Order of two Bloch levels at X in a tetragonal lattice with space group P4₃

A particle in the infinite continuum has H = −∇² + V, with

V = 0.5 C₁ − 0.6 C₂ − 0.4 C₃
C₁ = cos x + cos y
C₂ = sin x sin z + sin y cos z
C₃ = sin(x + y) sin z − sin(x − y) cos z

The coordinates are the phases bᵢ·r of the cell's reciprocal basis, so ∇² = ∂x² + ∂y² + 0.75∂z², with energies in units of ħ²b₁²/2m. Reciprocal vectors G = (h, j, l) have integer entries, and |G|² = h² + j² + 0.75l².

At Bloch vector k = (1/2, 0, 0), sector A is odd under (x, y, z) → (−x, −y, z + π). Sector B is even under (−x, −y, z + π). Bound their lowest levels, E_A and E_B, and Δ = E_B − E_A.

Bounds are rounded outwards (lower ones down, upper ones up). Percentages, and bounds on Δ for this V, come from the printed numbers.

Term by term V ≥ −(0.5×2 + 0.6×2 + 0.4×2) = −3, and subdividing the cell proves V ≥ v = −1.21.

Sector A has symmetrized waves of kinetic energy 0.25, 1, 1, …, of which 19 are needed.

function | kinetic energy t | mean square
f₁ = sin(x/2) | 0.25 | 1/2
f₂ = cos(x/2) cos z | 1 | 1/4
f₃ = cos(x/2) sin z | 1 | 1/4
f₄ = sin(x/2 + y) | 1.25 | 1/2
f₅ = sin(x/2 − y) | 1.25 | 1/2
f₆ = cos(x/2 + y) cos z | 2 | 1/4
f₇ = cos(x/2 + y) sin z | 2 | 1/4
f₈ = cos(x/2 − y) cos z | 2 | 1/4
f₉ = cos(x/2 − y) sin z | 2 | 1/4
f₁₀ = sin(3x/2) | 2.25 | 1/2
f₁₁ = cos(3x/2) cos z | 3 | 1/4
f₁₂ = cos(3x/2) sin z | 3 | 1/4
f₁₃ = sin(3x/2 + y) | 3.25 | 1/2
f₁₄ = cos(3x/2 + y) sin z | 4 | 1/4
f₁₅ = cos(3x/2 − y) cos z | 4 | 1/4
f₁₆ = sin(x/2 + 2y) | 4.25 | 1/2
f₁₇ = cos(x/2 + 2y) cos z | 5 | 1/4
f₁₈ = cos(x/2 − 2y) cos z | 5 | 1/4
f₁₉ = cos(3x/2 + 2y) sin z | 7 | 1/4

C₁f₁ = −(1/2) f₁ + (1/2) f₄ + (1/2) f₅ + (1/2) f₁₀
C₂f₁ = (1/2) f₃ − (1/2) f₆ + (1/2) f₈ − (1/2) f₁₂
C₃f₁ = (1/2) f₇ − (1/2) f₈ − (1/2) f₁₄ + (1/2) f₁₅
Vf₁ = −0.25 f₁ − 0.3 f₃ + 0.25 f₄ + 0.25 f₅ + 0.3 f₆ − 0.2 f₇ − 0.1 f₈ + 0.25 f₁₀ + 0.3 f₁₂ + 0.2 f₁₄ − 0.2 f₁₅
C₁f₄ = (1/2) f₁ − (1/2) f₅ + (1/2) f₁₃ + (1/2) f₁₆
C₂f₄ = (1/2) f₂ + (1/2) f₉ − (1/2) f₁₄ − (1/2) f₁₇
C₃f₄ = (1/2) f₃ + (1/2) f₁₁ − (1/2) f₁₈ − (1/2) f₁₉
Vf₄ = 0.25 f₁ − 0.3 f₂ − 0.2 f₃ − 0.25 f₅ − 0.3 f₉ − 0.2 f₁₁ + 0.25 f₁₃ + 0.3 f₁₄ + 0.25 f₁₆ + 0.3 f₁₇ + 0.2 f₁₈ + 0.2 f₁₉

So f₁ has energy θ = 0.25 − 0.25 = 0, and squared couplings (after normalization) w₃ = 0.3²/2 = 0.045, w₄ = 0.25² = 0.0625, w₅ = 0.25² = 0.0625, w₆ = 0.3²/2 = 0.045, w₇ = 0.2²/2 = 0.02, w₈ = 0.1²/2 = 0.005, w₁₀ = 0.25² = 0.0625, w₁₂ = 0.3²/2 = 0.045, w₁₄ = 0.2²/2 = 0.02 and w₁₅ = 0.2²/2 = 0.02. Orthogonal to f₁ and f₄, H ≥ t + v ≥ 1 − 1.21 = −0.21. So E = −0.473 is a lower bound if the Schur complement of H − E on f₁ and f₄ is nonnegative. Each other function lowers that by at most the product of its couplings over t + v − E, which leaves 1/2 × [[a, b], [b, c]], with
a = 0.473 − 0.045/0.263 − 0.0625/0.513 − 0.07/1.263 − 0.0625/1.513 − 0.045/2.263 − 0.04/3.263 ≥ 0.0511
c = 1.723 − 0.065/0.263 − 0.0625/0.513 − 0.045/1.263 − 0.02/2.263 − 0.0625/2.513 − 0.045/3.263 − 0.0625/3.513 − 0.065/4.263 − 0.02/6.263 ≥ 1.2346
|b| = |0.25 − 0.03/0.263 + 0.0625/0.513 − 0.03/3.263| ≤ 0.2486
As a > 0 and ac ≥ b², E_A ≥ −0.473. From above, f₁ + u f₄ has energy (0.5 u + 1.25 u²)/(1 + u²), and u = −0.19 gives E_A ≤ −0.048.

Sector B starts at t = 0.25, 1, 1, …, of which 22 are needed.

function | t | mean square
g₁ = cos(x/2) | 0.25 | 1/2
g₂ = sin(x/2) sin z | 1 | 1/4
g₃ = sin(x/2) cos z | 1 | 1/4
g₄ = cos(x/2 + y) | 1.25 | 1/2
g₅ = cos(x/2 − y) | 1.25 | 1/2
g₆ = sin(x/2 + y) sin z | 2 | 1/4
g₇ = sin(x/2 + y) cos z | 2 | 1/4
g₈ = sin(x/2 − y) cos z | 2 | 1/4
g₉ = cos(3x/2) | 2.25 | 1/2
g₁₀ = sin(3x/2) sin z | 3 | 1/4
g₁₁ = cos(x/2) cos 2z | 3.25 | 1/4
g₁₂ = sin(3x/2 + y) sin z | 4 | 1/4
g₁₃ = sin(3x/2 − y) cos z | 4 | 1/4
g₁₄ = cos(x/2 + y) sin 2z | 4.25 | 1/4
g₁₅ = cos(x/2 − 2y) | 4.25 | 1/2
g₁₆ = sin(x/2 − 2y) cos z | 5 | 1/4
g₁₇ = cos(3x/2) sin 2z | 5.25 | 1/4
g₁₈ = cos(3x/2 − y) sin 2z | 6.25 | 1/4
g₁₉ = cos(3x/2 − 2y) | 6.25 | 1/2
g₂₀ = cos(x/2 + 2y) sin 2z | 7.25 | 1/4
g₂₁ = cos(x/2 − 2y) cos 2z | 7.25 | 1/4
g₂₂ = cos(3x/2 − 2y) cos 2z | 9.25 | 1/4

C₁g₁ = (1/2) g₁ + (1/2) g₄ + (1/2) g₅ + (1/2) g₉
C₂g₁ = (1/2) g₂ + (1/2) g₇ − (1/2) g₈ + (1/2) g₁₀
C₃g₁ = (1/2) g₆ − (1/2) g₈ + (1/2) g₁₂ − (1/2) g₁₃
Vg₁ = 0.25 g₁ − 0.3 g₂ + 0.25 g₄ + 0.25 g₅ − 0.2 g₆ − 0.3 g₇ + 0.5 g₈ + 0.25 g₉ − 0.3 g₁₀ − 0.2 g₁₂ + 0.2 g₁₃
C₁g₈ = (1/2) g₃ − (1/2) g₇ + (1/2) g₁₃ + (1/2) g₁₆
C₂g₈ = −(1/4) g₁ − (1/4) g₁₁ + (1/4) g₁₄ + (1/4) g₁₅ − (1/4) g₁₈ + (1/4) g₂₁
C₃g₈ = −(1/4) g₁ − (1/4) g₁₁ − (1/4) g₁₇ + (1/4) g₁₉ + (1/4) g₂₀ + (1/4) g₂₂
Vg₈ = 0.25 g₁ + 0.25 g₃ − 0.25 g₇ + 0.25 g₁₁ + 0.25 g₁₃ − 0.15 g₁₄ − 0.15 g₁₅ + 0.25 g₁₆ + 0.1 g₁₇ + 0.15 g₁₈ − 0.1 g₁₉ − 0.1 g₂₀ − 0.15 g₂₁ − 0.1 g₂₂

Here θ = 0.25 + 0.25 = 0.5, and w₂ = 0.3²/2 = 0.045, w₄ = 0.25² = 0.0625, w₅ = 0.25² = 0.0625, w₆ = 0.2²/2 = 0.02, w₇ = 0.3²/2 = 0.045, w₈ = 0.5²/2 = 0.125, w₉ = 0.25² = 0.0625, w₁₀ = 0.3²/2 = 0.045, w₁₂ = 0.2²/2 = 0.02 and w₁₃ = 0.2²/2 = 0.02. Keeping g₁ and g₈, with E = −0.345 below 1 − 1.21:
a = 0.845 − 0.045/0.135 − 0.125/0.385 − 0.065/1.135 − 0.0625/1.385 − 0.045/2.135 − 0.04/3.135 ≥ 0.0507
c = 1.1725 − 0.03125/0.135 − 0.03125/1.135 − 0.03125/2.385 − 0.03125/3.135 − 0.03375/3.385 − 0.03125/4.135 − 0.005/4.385 − 0.02125/5.385 − 0.01625/6.385 − 0.005/8.385 ≥ 0.8646
|b| = |0.25 − 0.0375/1.135 − 0.025/3.135| ≤ 0.209
As a > 0 and ac ≥ b², E_B ≥ −0.345. From above, g₁ + u g₈ has energy (0.5 + 0.5 u + u²)/(1 + 0.5 u²), and u = −0.32 gives E_B ≤ 0.421.

So far −0.297 ≤ Δ ≤ 0.894, which leaves the order open. Now let P project on a sector's n functions of least kinetic energy, listed above or not. Ritz's upper bound ignores the rest. Schur's lower bound keeps the couplings to them, but lowers V to −1.21 among them. Aronszajn's lowers W = V + 1.21 ≥ 0 to WP(PWP)⁻¹PW, and also bounds the second level, which Temple's inequality needs.

sector | n | Ritz (upper) | Schur | Aronszajn | Temple | (upper − best lower)/splitting | time
A | 1 | 0.00 | −0.51 | −0.40 | no bound | 104% | 4 ms
A | 3 | −0.03 | −0.43 | −0.34 | −6.10 | 81% | 4 ms
A | 9 | −0.162 | −0.233 | −0.226 | −0.311 | 17% | 5 ms
A | 20 | −0.2025 | −0.2070 | −0.2067 | −0.2207 | 1.1% | 6 ms
A | 47 | −0.20571 | −0.20596 | −0.20595 | −0.20745 | 0.062% | 12 ms
A | 106 | −0.2059163 | −0.2059189 | −0.2059189 | −0.2059491 | 0.00068% | 33 ms
B | 1 | 0.50 | −0.36 | −0.26 | no bound | 198% | 2 ms
B | 3 | 0.38 | −0.25 | −0.13 | no bound | 133% | 2 ms
B | 9 | 0.233 | 0.125 | 0.138 | −0.396 | 25% | 3 ms
B | 20 | 0.1862 | 0.1760 | 0.1766 | 0.0527 | 2.5% | 4 ms
B | 47 | 0.17909 | 0.17853 | 0.17855 | 0.16683 | 0.14% | 7 ms
B | 106 | 0.1786306 | 0.1786245 | 0.1786246 | 0.1783801 | 0.0016% | 21 ms

Hence 0.3845409 ≤ Δ ≤ 0.3845495, and A is lower. Among all the levels at this k (uncertified), E_A is band 1 and E_B is band 2.

First-order perturbation theory gives Δ = 0.5. Second order gives 0 − 0.045/0.75 − 0.125/1 − 0.07/1.75 − 0.0625/2 − 0.045/2.75 − 0.04/3.75 ≈ −0.2833 for A, which is provably too low, by about 20% of |Δ|. For B it gives 0.5 − 0.045/0.75 − 0.125/1 − 0.19/1.75 − 0.0625/2 − 0.045/2.75 − 0.04/3.75 ≈ 0.1481, which is provably too low, by about 7.9% of |Δ|.

By Hellmann–Feynman, ⟨C⟩ is a level's slope in that term's amplitude. The means in the converged states are uncertified, and the last column is proved.

term | mean in f₁ | in state A | in g₁ | in state B | Δ without the term
C₁ | −1/2 | −0.95 | 1/2 | −0.11 | [−0.0554, −0.0553]
C₂ | 0 | 0.21 | 0 | 0.44 | [0.472, 0.473]
C₃ | 0 | 0.02 | 0 | 0.09 | [0.403, 0.404]

Removing C₁ reverses the order.